A sum of squares for a multi-spin Ising model in a transverse field on a star with four arms

Each site has a spin ½ with Pauli matrices X, Y, Z, and a string is a product of these. Enclose the lowest eigenvalue E₀ of
  (a) H = Z₁Z₃Z₄ + Z₁Z₄Z₅ + Z₁Z₂Z₃ + Z₁Z₂Z₅ + Z₁Z₃Z₅ + Z₁Z₂Z₄ − 3X₁ − 3X₂ − 3X₃ − 3X₄ − 3X₅
  (b) H = −Z₁Z₃Z₄ − Z₁Z₄Z₅ − Z₁Z₂Z₃ − Z₁Z₂Z₅ − Z₁Z₃Z₅ − Z₁Z₂Z₄ − 2X₁ − 2X₂ − 2X₃ − 2X₄ − 2X₅

Bounds are rounded outwards (lower ones down, upper ones up). Unless stated otherwise, percentages come from the rounded numbers as printed.

(a) Giving each term its own lowest eigenvalue, E₀ ≥ −21. The aim is to write the energy as a constant plus squares A†A, whose means cannot be negative. H is unchanged by the site permutations (2 3 4 5) and (2 3). Average the ground state over the group that these generate, and write ≃ between operators that then have equal means. Then H ≃ 6Z₁Z₂Z₃ − 3X₁ − 12X₂. In A†A, two strings with real coefficients leave a cross term only if they commute, and a relative factor i reverses that. Take
  A₁ = 6Z₁Z₃Z₄ − 7iY₁Z₃Z₄ + Z₂Z₃ + Z₃Z₄ + 2Z₃Z₅ + Z₂Z₃Z₄Z₅
    A₁†A₁ = 92 − 84X₁ + 12Z₁Z₂Z₄ + 12Z₁ + 24Z₁Z₄Z₅ + 12Z₁Z₂Z₅ + 6Z₂Z₄ + 6Z₂Z₅ + 6Z₄Z₅ ≃ 92 − 84X₁ + 48Z₁Z₂Z₃ + 12Z₁ + 18Z₂Z₃
  A₂ = Z₄ − 11Z₅ + 10iY₅ − 2Z₁Z₂ − Z₁Z₃ − 2Z₁Z₄
    A₂†A₂ = 231 − 22Z₄Z₅ − 4Z₁Z₂Z₄ − 2Z₁Z₃Z₄ − 4Z₁ − 220X₅ + 44Z₁Z₂Z₅ + 22Z₁Z₃Z₅ + 44Z₁Z₄Z₅ + 4Z₂Z₃ + 8Z₂Z₄ + 4Z₃Z₄ ≃ 231 − 6Z₂Z₃ + 104Z₁Z₂Z₃ − 4Z₁ − 220X₂
Let W = A₁†A₁ + 3A₂†A₂, and compare it with the energy term by term:
operator | coefficient in W | in 60H
Z₁Z₂Z₃ | 48 + 3·104 = 360 | 360
X₁ | −84 | −180
X₂ | 3·(−220) = −660 | −720
Z₁ | 12 + 3·(−4) = 0 | 0
Z₂Z₃ | 18 + 3·(−6) = 0 | 0
1 | 92 + 3·231 = 785 | 0
So 60H ≃ W − 785 − 96X₁ − 60X₂. As ⟨W⟩ ≥ 0 and no string's mean exceeds 1 in size, E₀ ≥ (−785 − 96 − 60)/60 = −941/60 ≥ −15.6834.

For an upper bound, take the state with X₁ = X₂ = X₃ = X₄ = X₅ = 1. Only products of the fixed strings have nonzero means, so ⟨Z₁Z₃Z₄⟩ = ⟨Z₁Z₄Z₅⟩ = ⟨Z₁Z₂Z₃⟩ = ⟨Z₁Z₂Z₅⟩ = ⟨Z₁Z₃Z₅⟩ = ⟨Z₁Z₂Z₄⟩ = 0. This gives ⟨H⟩ = −3 − 3 − 3 − 3 − 3 = −15.

Hence −15.6834 ≤ E₀ ≤ −15, a gap of 4.6% of the trial energy's depth below the spectrum's mean (at 0). Numerically (uncertified) E₀ ≈ −15.3596, so the upper bound has 53% of the slack. Of the unrounded lower bound's slack in the ground state, in shares rounded to add up, the squares in turn hold 30%, 41%, and the leftover terms 29%.

(b) Term by term, E₀ ≥ −16. Average as before. Then H ≃ −6Z₁Z₂Z₃ − 2X₁ − 8X₂. Take
  A₁ = 9 − Z₁Z₄Z₅ − 2Z₁Z₂Z₅ − 2Z₁Z₃Z₅ − X₁ − 7X₅ − Z₂Z₅
    A₁² = 141 − 18Z₁Z₄Z₅ − 36Z₁Z₂Z₅ − 36Z₁Z₃Z₅ − 18X₁ − 126X₅ − 18Z₂Z₅ + 4Z₂Z₄ + 4Z₃Z₄ + 2Z₁Z₂Z₄ + 8Z₂Z₃ + 4Z₁ + 4Z₁Z₂Z₃ + 14X₁X₅ + 2X₁Z₂Z₅ ≃ 141 − 84Z₁Z₂Z₃ − 18X₁ − 126X₂ − 2Z₂Z₃ + 4Z₁ + 14X₁X₂ + 2X₁Z₂Z₃
  A₂ = 3 − 6X₁ + 3X₅ − iY₁ − 3iY₁Z₂Z₃
    A₂†A₂ = 64 − 36X₁ + 18X₅ − 36X₁X₅ − 12Z₁ − 36Z₁Z₂Z₃ + 6Z₂Z₃ ≃ 64 − 36X₁ + 18X₂ − 36X₁X₂ − 12Z₁ − 36Z₁Z₂Z₃ + 6Z₂Z₃
Let W = 3A₁² + A₂†A₂:
operator | in W | in 48H
Z₁Z₂Z₃ | 3·(−84) − 36 = −288 | −288
X₁ | 3·(−18) − 36 = −90 | −96
X₂ | 3·(−126) + 18 = −360 | −384
Z₂Z₃ | 3·(−2) + 6 = 0 | 0
Z₁ | 3·4 − 12 = 0 | 0
X₁X₂ | 3·14 − 36 = 6 | 0
X₁Z₂Z₃ | 3·2 = 6 | 0
1 | 3·141 + 64 = 487 | 0
So 48H ≃ W − 487 − 6X₁ − 24X₂ − 6X₁X₂ − 6X₁Z₂Z₃. Thus E₀ ≥ (−487 − 6 − 24 − 6 − 6)/48 = −529/48 ≥ −11.0209.

For an upper bound, take these blocks side by side (unnormalized, with Z = 1 on ↑):
  6|↑↑↑⟩ + 5|↑↑↓⟩ + 5|↑↓↑⟩ + 6|↑↓↓⟩ + 5|↓↑↑⟩ + 6|↓↑↓⟩ + 6|↓↓↑⟩ + 5|↓↓↓⟩ on sites 1, 3 and 4, with ⟨X₁⟩ = ⟨X₃⟩ = ⟨X₄⟩ = 60/61, ⟨Z₁⟩ = ⟨Z₁Z₃⟩ = ⟨Z₁Z₄⟩ = 0, ⟨Z₁Z₃Z₄⟩ = 11/61
  |↑↑⟩ + |↑↓⟩ + |↓↑⟩ + |↓↓⟩ on sites 2 and 5, with ⟨X₂⟩ = ⟨X₅⟩ = 1, ⟨Z₂⟩ = ⟨Z₅⟩ = ⟨Z₂Z₅⟩ = 0
A term's mean is the product of its parts' means in the blocks. This gives ⟨H⟩ = −11/61 − 2·(60/61) − 2 − 2·(60/61) − 2·(60/61) − 2 = −615/61 ≤ −10.0819.

Hence −11.0209 ≤ E₀ ≤ −10.0819, a gap of 9.3% of the trial energy's depth below the spectrum's mean (at 0). Numerically E₀ ≈ −10.6025, so the upper bound has 55% of the slack. The squares hold 27%, 30%, and the leftover terms 43%.